He⁺ in a spherical cavity: hypervirial bounds

In atomic units, H = −½∇² − 2/r acts in the 3D continuum region r < 1, with ψ = 0 at r = 1. Use moments of the density to locate E, the lowest level with ℓ = 3, and its force on the wall at r = R = 1, meaning −∂E/∂R at fixed potential. Levels are counted within that sector.

Bounds, including intermediate ones, are rounded outwards (lower ones down, upper ones up), and the e at which the search starts is rounded down. Gaps come from the printed numbers.

With r = x and e = 2E, u = r × (radial function) obeys −u″ + Qu = eu, where Q = 12/x² − 4/x. Let ∫u² dx = 1 and w = u′(1)². For g(0) = 0, the commutator with g∂ + ∂g gives ⟨Dg⟩ = g(1)w, where Dg = ½g‴ + 2(e − Q)g′ − Q′g. So
  g = x: w = 2e + 4⟨1/x⟩
  g = x²: w = 4e⟨x⟩ − 24⟨1/x⟩ + 12
  g = x³: w = 6e⟨x²⟩ − 45 + 20⟨x⟩
  g = x⁴: w = 8e⟨x³⟩ − 60⟨x⟩ + 28⟨x²⟩
  g = x⁵: w = 10e⟨x⁴⟩ − 66⟨x²⟩ + 36⟨x³⟩
  g = x⁶: w = 12e⟨x⁵⟩ − 60⟨x³⟩ + 44⟨x⁴⟩
  g = x⁷: w = 14e⟨x⁶⟩ − 39⟨x⁴⟩ + 52⟨x⁵⟩
  g = x⁸: w = 16e⟨x⁷⟩ + 60⟨x⁶⟩
If Dg > 0 inside and g(1) ≤ 0, the two sides have opposite signs, so no level has that e. Dg is linear in e, so checking two energies excludes all between. The windows below are placed knowing the levels, from local-energy bounds.

Removing the wall at r = 1 lowers every level, to the Coulomb level n = 3 + 1 = 4, so E ≥ −2²/(2·4²) = −0.1250. The search therefore starts at e = −1.

g = 5x − 11x² + 6x³ has g(1) = 0 and
  x·Dg = e(10x − 44x² + 36x³) + 284 − 402x + 120x².
At e = −1 that is 284 − 412x + 164x² − 36x³, whose coefficients of x^j(1 − x)^(3 − j) are 284, 440, 192, 0.
At e = 20 that is 284 − 202x − 760x² + 720x³, which stays above 4.3 on 0 < x < 1, coming closest near x = 0.82.
This excludes −1 ≤ e ≤ 20.

g = x − 4x³ + 3x⁴ has g(1) = 0 and
  x·Dg = e(2x − 24x³ + 24x⁴) + 4 + 180x − 260x² + 84x³.
At e = 20 that is 4 + 220x − 260x² − 396x³ + 480x⁴, which stays above 3.9 on 0 < x < 1, coming closest near x = 0.
At e = 26 that is 4 + 232x − 260x² − 540x³ + 624x⁴, which stays above 1.2 on 0 < x < 1, coming closest near x = 0.76.
This excludes 20 ≤ e ≤ 26.

g = 10x − 76x² + 239x³ − 363x⁴ + 261x⁵ − 71x⁶ has g(1) = 0 and
  x·Dg = e(20x − 304x² + 1434x³ − 2904x⁴ + 2610x⁵ − 852x⁶) + 1864 − 11667x + 26560x² − 27390x³ + 13656x⁴ − 3124x⁵.
At e = 26 that is 1864 − 11147x + 18656x² + 9894x³ − 61848x⁴ + 64736x⁵ − 22152x⁶, which stays above 1.1 on 0 < x < 1, coming closest near x = 0.47.
At e = 36 that is 1864 − 10947x + 15616x² + 24234x³ − 90888x⁴ + 90836x⁵ − 30672x⁶, which stays above 0.52 on 0 < x < 1, coming closest near x = 0.73.
This excludes 26 ≤ e ≤ 36.

g = 7x − 90x² + 495x³ − 1475x⁴ + 2526x⁵ − 2471x⁶ + 1280x⁷ − 272x⁸ has g(1) = 0 and
  x·Dg = e(14x − 360x² + 2970x³ − 11800x⁴ + 25260x⁵ − 29652x⁶ + 17920x⁷ − 4352x⁸) + 2188 − 23355x + 98400x² − 208016x³ + 239196x⁴ − 158644x⁵ + 66560x⁶ − 16320x⁷.
At e = 57 that is 2188 − 22557x + 77880x² − 38726x³ − 433404x⁴ + 1281176x⁵ − 1623604x⁶ + 1005120x⁷ − 248064x⁸, which stays above 0.18 on 0 < x < 1, coming closest near x = 0.58.
At e = 69 that is 2188 − 22389x + 73560x² − 3086x³ − 575004x⁴ + 1584296x⁵ − 1979428x⁶ + 1220160x⁷ − 300288x⁸, which stays above 0.14 on 0 < x < 1, coming closest near x = 0.51.
This excludes 57 ≤ e ≤ 69.

Local-energy bounds show that the lowest level is the only one between e = 36 and 57, with the next Δ ≈ 58.3 higher. For each degree of g, linear programs extend chains of excluded windows inwards from those two values until the steps become small, each aimed part of the way to the known level and checked exactly. On what is left, any g with g(1) = 1 puts w between the extremes of Dg.
degree | new windows | e ≥ | e ≤ | gap/Δ | w ≥ | w ≤ | seconds
4 | 0 | 36 | 57 | 0.36 | 77 | 121 | 0.06
6 | 1 | 36 | 57 | 0.36 | 79 | 121 | 0.1
8 | 10 | 39.9 | 44.9 | 0.086 | 86.0 | 95.9 | 0.3
10 | 11 | 42.49 | 43.48 | 0.017 | 91.1 | 93.1 | 0.4
12 | 10 | 42.64 | 42.77 | 0.0022 | 91.41 | 91.66 | 0.4
14 | 13 | 42.7339 | 42.7416 | 1.3e-4 | 91.593 | 91.609 | 0.8
16 | 19 | 42.73659 | 42.73687 | 4.8e-6 | 91.59878 | 91.59936 | 1
The best of these give 21.36829 ≤ E ≤ 21.36844, and the force w/(2R³) = w/2 lies between 45.79939 and 45.79968.

The eigenfunction has e ≈ 42.74, ⟨1/x⟩ ≈ 1.531, ⟨x⟩ ≈ 0.6806 and ⟨x²⟩ ≈ 0.4796 (uncertified), so the first relation reads w ≈ 85.48 + 6.12 ≈ 91.6.